Frustrating spins 1 and 3/2 on a tetrahedron with a dangling site on each vertex

Sites 1, 2, 3, 4 have spin s = 3/2; sites 5, 6, 7, 8 have spin s = 1. H = Σ J Sᵢ·Sⱼ over 10 bonds:
J = 2 on 1–5, 2–6, 3–7, 4–8
J = 1 on 1–4, 2–4, 3–4
J = x on 1–2, 1–3, 2–3
As x rises from 0, bound the first point x* at which the ground state's total spin changes.

Bounds are rounded outwards (lower ones down, upper ones up), and the intercepts and slopes of the states' lines are rounded up. Percentages come from the printed bounds.

Write H = A + xB. For x ≤ 0, Lieb–Mattis applies to the sublattices {1,2,3,8} and {4,5,6,7}, of spins 3×3/2 + 1 = 11/2 and 3/2 + 3×1 = 9/2, so S = 1. Let E be the lowest energy with S = 1, and F that of the other 10 sectors. Certified diagonalization (0.3 s) gives, at x = 0:
S | multiplets | energy ≥ | slope ⟨B⟩ ≤
0 | 168 | −23.215 | −0.489
1 | 451 | −25.306 | 4.386
2 | 601 | −23.530 | 4.961
3 | 598 | −21.075 | 5.479
4 | 482 | −18.028 | 5.640
The 6 sectors left out have energy ≥ −14.167.

Split B into solvable pieces, with S(…) summing spins:
  0.5 S(1,2,3)² ≥ 0.5×(1/2)×(3/2) = 0.375
Subtract the squares' s(s+1) terms, 1.5×3.75 = 5.625. So B ≥ 0.375 − 5.625 = −5.25. By Weyl, F ≥ −23.53 − 5.25x while E's state at x = 0 gives E ≤ −25.305 + 4.386x, so x* ≥ 1.775/9.636 ≥ 0.184.

E and F are concave, so they lie above their chords and below their states' lines ⟨A⟩ + x⟨B⟩. The spin holds while one of E's lines is under F's chords, and has changed once one of F's lines is under E's chords. A coarse scan first finds the spin changed at x = 0.5, so start there.
x = 0.5: E ≥ −23.742 with line −24.515 + 1.547x, and F ≥ −23.779 (S = 0) with line −22.902 − 1.751x.
  −24.515 + 1.547x minus F's chord is −0.985 at 0 and 0.0375 at 0.5, so x* ≥ 0.5×0.985/1.0225 ≥ 0.481.
  −22.902 − 1.751x minus E's chord is 2.404 at 0 and −0.0355 at 0.5, so x* ≤ 0.5×2.404/2.4395 ≤ 0.493.
x = 0.49: E ≥ −23.7577 with line −24.5514 + 1.6199x, and F ≥ −23.7608 (S = 0) with line −22.9138 − 1.7283x.
  −24.5514 + 1.6199x minus F's chord is −1.0214 at 0 and 0.003151 at 0.49, so x* ≥ 0.49×1.0214/1.024551 ≥ 0.4884.
  −22.9138 − 1.7283x minus E's chord is 2.3922 at 0 and −0.002967 at 0.49, so x* ≤ 0.49×2.3922/2.395167 ≤ 0.4894.

So 0.4884 ≤ x* ≤ 0.4894. The width is 0.20% of the lower end, and Weyl's bound reached 38% of that end. To first order in x, S = 0 would cross at (−23.215 + 25.306)/(4.386 + 0.489) ≈ 0.429. Classical spins start to cant near 0.333. Further diagonalization finds a ground state with S = 0 at x = 0.491, 0.5, 1, 1.5, 2, 3 and 5; S = 1 at x = 10.